From D towards DQG, one inequality at a time: silabenzene (C₅H₆Si), (6e, 6o)

The model geometry is planar C2v, with these bond lengths in Å: C1–C2, C1–C5 1.39; C2–C3, C4–C5 1.38; Si–C3, Si–C4 1.80; C1–H1 1.08; C2–H2, C5–H6 1.08; C3–H3, C4–H5 1.08; Si–H4 1.45. Angles: C5–C1–C2 126°, C3–C2–C1 126°, H2–C2–C1 116°, H3–C3–C2 118°. H is the Coulomb Hamiltonian of 6 electrons in the 6 natural orbitals of a ¹A₁ CASSCF/6-31G solution, with 22 inner orbitals (13 a₁, 1 b₁, 8 b₂) kept full. This finite model is defined by its integrals in double precision, and its lower bounds say nothing about the continuum.

Orbitals (C2v labels; main atomic weights):
1 (b₁): π(C–C, Si–C); C2/C5 2p 41%, C3/C4 2p 29%, C1 2p 21%
2 (a₂): π(C2–C3, C4–C5); C3/C4 2p 52%, C2/C5 2p 48%
3 (b₁): π(C–C, Si–C); Si 3p 38%, C1 2p 31%, C3/C4 2p 23%
4 (b₁): π*(C–C, Si–C); Si 3p 43%, C1 2p 27%
5 (a₂): π*(C2–C3, C4–C5); C2/C5 2p 52%, C3/C4 2p 47%
6 (b₁): π*(C–C, Si–C); C2/C5 2p 40%, C3/C4 2p 29%, C1 2p 21%

The determinant Φ with occupations |222000⟩ lies at −481.5937 hartree. E is H's lowest singlet eigenvalue, in millihartree (mEh) from there, and −E will be called the correlation energy. Starting from the D lower bound, how much does each short violated inequality of type Q or G buy?

Energy bounds are rounded outwards (lower ones down, upper ones up). The gaps and percentages that follow come from the printed numbers.

⟨H⟩ is linear in the one- and two-electron density matrices (the moments), so its minimum under conditions that every state obeys is a lower bound, here certified in interval arithmetic. The minimizing moments are called the optimum. With annihilators a, occupations n = a†a and their total N, ⟨B†B⟩ ≥ 0 for any linear combination B of monomials aa (D), a†a† (Q) or a†a (G). The moments are spin-invariant, and obey the sum rules ⟨X(N − 6)⟩ = ⟨XS_z⟩ = 0 for X = 1 or a†a.

Full CI (95 ¹A₁ functions) gives a state Ψ with the leading weights |222000⟩ 0.865, |211110⟩ 0.037, |220200⟩ 0.031, |202020⟩ 0.020, |112011⟩ 0.016, |121101⟩ 0.014 and occupations 1.953, 1.894, 1.873, 0.127, 0.109, 0.045. Ψ proves E ≤ −75.54 and is numerically exact, so a lower bound's gap to that is its own slack. D gives E ≥ −1354.1, a gap of 1693% of the correlation energy, and DQG gives E ≥ −87.67 (16%, in 0.09 s). Each step below finds a few monomials that expose a violation in the last optimum, imposes the condition on all their combinations (a small block of its matrix), and minimizes again. Progress is given as a share of the way from D to DQG. Moments are uncertified, and those of the D optimum include the occupations 2.696, 2.929, 0.073, 0.228, 0.068, 0.006.

Step 1. The optimum violates G on orbitals 1 [π(C–C, Si–C)] and 2 [π(C2–C3, C4–C5)]. Take B₁ = a†₁↑a₂↓ and B₂ = a†₂↑a₁↓.
rounded mean of | Ψ | D
B₁†B₁ = (1−n₁↑)n₂↓ = n₂↓ − n₁↑n₂↓ | 0.014 | 0.118
B₂†B₂ = n₁↓(1−n₂↑) = n₁↓ − n₁↓n₂↑ | 0.044 | 0.002
B₁†B₂ = a†₂↓a₁↑a†₂↑a₁↓ = −a†₂↑a†₂↓a₁↓a₁↑ | −0.010 | 2.687
In the last column the cross term's size exceeds the Cauchy–Schwarz limit √(0.118×0.002) = 0.015. For B = B₁ − B₂, ⟨B†B⟩ = 0.118 + 0.002 − 2×2.687 = −5.254, against 0.078 in Ψ. Then E ≥ −1036.1, up by 318.0, and 25% of the way.

Step 2. The optimum violates Q on orbitals 1, 3 [π(C–C, Si–C)]. Take B₁ = a†₁↑a†₃↓ and B₂ = a†₁↓a†₃↑.
rounded mean of | Ψ | after step 1
B₁†B₁ = (1−n₁↑)(1−n₃↓) = 1 − n₁↑ − n₃↓ + n₁↑n₃↓ | 0.008 | −0.242
B₂†B₂ = (1−n₁↓)(1−n₃↑) = 1 − n₁↓ − n₃↑ + n₁↓n₃↑ | 0.008 | −0.242
B₁†B₂ = a₃↓a₁↑a†₁↓a†₃↑ = a†₁↓a†₃↑a₃↓a₁↑ | −0.006 | 0.588
The last column's −0.242 for B₁ is already impossible, and the cross term makes it worse. For B = B₁ − B₂, ⟨B†B⟩ = −0.242 − 0.242 − 2×0.588 = −1.660, against 0.028 in Ψ. Then E ≥ −1001.0, up by 35.1, and 28% of the way.

Step 3. The optimum violates G on orbitals 1 [π(C–C, Si–C)] and 2 [π(C2–C3, C4–C5)]. Take B₁ = a†₂↑a₁↑ and B₂ = a†₂↓a₁↓.
rounded mean of | Ψ | after step 2
B₁†B₁ = n₁↑(1−n₂↑) = n₁↑ − n₁↑n₂↑ | 0.052 | −0.123
B₂†B₂ = n₁↓(1−n₂↓) = n₁↓ − n₁↓n₂↓ | 0.052 | −0.123
B₁†B₂ = a†₁↑a₂↑a†₂↓a₁↓ = −a†₁↑a†₂↓a₂↑a₁↓ | 0.008 | −0.645
The last column's −0.123 for B₁ is already impossible, and the cross term makes it worse. For B = B₁ + B₂, ⟨B†B⟩ = −0.123 − 0.123 − 2×0.645 = −1.536, against 0.120 in Ψ. Then E ≥ −991.1, up by 9.9, and 29% of the way.

Step 4. The optimum violates G on orbitals 1, 3 [π(C–C, Si–C)]. For B = a†₁↑a₃↑, B†B = (1−n₁↑)n₃↑ = n₃↑ − n₁↑n₃↑ has the mean 0.022 in Ψ, but −0.650 in that optimum. Then E ≥ −896.4, up by 94.7, and 36% of the way.

Step 5. The optimum violates G on orbitals 1 [π(C–C, Si–C)], 2 [π(C2–C3, C4–C5)], 3 [π(C–C, Si–C)] and 5 [π*(C2–C3, C4–C5)]. Take B₁ = a†₂↑a₅↓ and B₂ = a†₁↑a₃↓.
rounded mean of | Ψ | after step 4
B₁†B₁ = (1−n₂↑)n₅↓ = n₅↓ − n₂↑n₅↓ | 0.039 | 0.116
B₂†B₂ = (1−n₁↑)n₃↓ = n₃↓ − n₁↑n₃↓ | 0.015 | 0.094
B₁†B₂ = a†₅↓a₂↑a†₁↑a₃↓ = −a†₁↑a†₅↓a₃↓a₂↑ | −0.001 | 0.926
In the last column the cross term's size exceeds the Cauchy–Schwarz limit √(0.116×0.094) = 0.104. For B = B₁ − B₂, ⟨B†B⟩ = 0.116 + 0.094 − 2×0.926 = −1.642, against 0.056 in Ψ. Then E ≥ −850.9, up by 45.5, and 40% of the way.

Step 6. The optimum violates G on orbital 2 [π(C2–C3, C4–C5)]. For B = a†₂↑a₂↓, B†B = (1−n₂↑)n₂↓ = n₂↓ − n₂↑n₂↓ has the mean 0.027 in Ψ, but −0.783 in that optimum. Then E ≥ −811.8, up by 39.1, and 43% of the way.

Step 7. The optimum violates G on orbitals 1, 3 [π(C–C, Si–C)]. Take B₁ = a†₃↓a₁↓ and B₂ = a†₁↑a₃↑.
rounded mean of | Ψ | after step 6
B₁†B₁ = n₁↓(1−n₃↓) = n₁↓ − n₁↓n₃↓ | 0.061 | 0.104
B₂†B₂ = (1−n₁↑)n₃↑ = n₃↑ − n₁↑n₃↑ | 0.022 | 0.000
B₁†B₂ = a†₁↓a₃↓a†₁↑a₃↑ = a†₁↑a†₁↓a₃↓a₃↑ | 0.009 | −0.811
In the last column B₂ has a mean square of about zero, which by Cauchy–Schwarz leaves no room for such a cross term. For B = B₁ + B₂, ⟨B†B⟩ = 0.104 + 0.000 − 2×0.811 = −1.518, against 0.101 in Ψ. Then E ≥ −779.4, up by 32.4, and 45% of the way.

Step 8. The optimum violates G on orbitals 1 [π(C–C, Si–C)], 2 [π(C2–C3, C4–C5)] and 4 [π*(C–C, Si–C)]. Take B₁ = a†₁↑a₂↑ and B₂ = a†₂↓a₄↓.
rounded mean of | Ψ | after step 7
B₁†B₁ = (1−n₁↑)n₂↑ = n₂↑ − n₁↑n₂↑ | 0.022 | 0.176
B₂†B₂ = (1−n₂↓)n₄↓ = n₄↓ − n₂↓n₄↓ | 0.022 | −0.046
B₁†B₂ = a†₂↑a₁↑a†₂↓a₄↓ = a†₂↑a†₂↓a₄↓a₁↑ | 0.001 | −0.465
The last column's −0.046 for B₂ is already impossible, and the cross term makes it worse. For B = B₁ + B₂, ⟨B†B⟩ = 0.176 − 0.046 − 2×0.465 = −0.800, against 0.046 in Ψ. Then E ≥ −751.7, up by 27.7, and 48% of the way.

Step 9. The optimum violates G on orbitals 1 [π(C–C, Si–C)], 2 [π(C2–C3, C4–C5)], 3 [π(C–C, Si–C)] and 5 [π*(C2–C3, C4–C5)]. Take B₁ = a†₁↑a₃↑ and B₂ = a†₂↓a₅↓.
rounded mean of | Ψ | after step 8
B₁†B₁ = (1−n₁↑)n₃↑ = n₃↑ − n₁↑n₃↑ | 0.022 | 0.191
B₂†B₂ = (1−n₂↓)n₅↓ = n₅↓ − n₂↓n₅↓ | 0.034 | 0.124
B₁†B₂ = a†₃↑a₁↑a†₂↓a₅↓ = −a†₂↓a†₃↑a₅↓a₁↑ | 0.001 | −0.520
In the last column the cross term's size exceeds the Cauchy–Schwarz limit √(0.191×0.124) = 0.154. For B = B₁ + B₂, ⟨B†B⟩ = 0.191 + 0.124 − 2×0.520 = −0.725, against 0.058 in Ψ. Then E ≥ −722.4, up by 29.3, and 50% of the way.

Step 10. The optimum violates Q on orbitals 1 [π(C–C, Si–C)], 2 [π(C2–C3, C4–C5)] and 3 [π(C–C, Si–C)]. Take B₁ = a†₂↑a†₂↓ and B₂ = a†₁↑a†₃↓.
rounded mean of | Ψ | after step 9
B₁†B₁ = (1−n₂↑)(1−n₂↓) = 1 − n₂↑ − n₂↓ + n₂↑n₂↓ | 0.026 | 0.184
B₂†B₂ = (1−n₁↑)(1−n₃↓) = 1 − n₁↑ − n₃↓ + n₁↑n₃↓ | 0.008 | 0.000
B₁†B₂ = a₂↓a₂↑a†₁↑a†₃↓ = a†₁↑a†₃↓a₂↓a₂↑ | 0.001 | −0.402
In the last column B₂ has a mean square of about zero, which by Cauchy–Schwarz leaves no room for such a cross term. For B = B₁ + B₂, ⟨B†B⟩ = 0.184 + 0.000 − 2×0.402 = −0.620, against 0.036 in Ψ. Then E ≥ −707.9, up by 14.5, and 51% of the way.

Some later steps, taken in the same way:
step | type | the block's lowest eigenvalue | E ≥ | of the way | gap over −E
15 | Q | −0.27 | −671.2 | 54% | 789%
20 | G | −0.29 | −613.5 | 58% | 712%
30 | Q | −0.13 | −550.2 | 63% | 628%
40 | G | −0.16 | −488.3 | 68% | 546%

At step 10, withdrawing the block of step 1, 2, 3, 4, 5, 6, 7, 8, 9 or 10 would cost 74.9, under 0.1, 6.4, under 0.1, 96.3, 13.0, 55.5, 39.0, 29.0 or 14.5 mEh. After step 40, the whole matrices still have an eigenvalue of −0.53 in Q and −1.5 in G.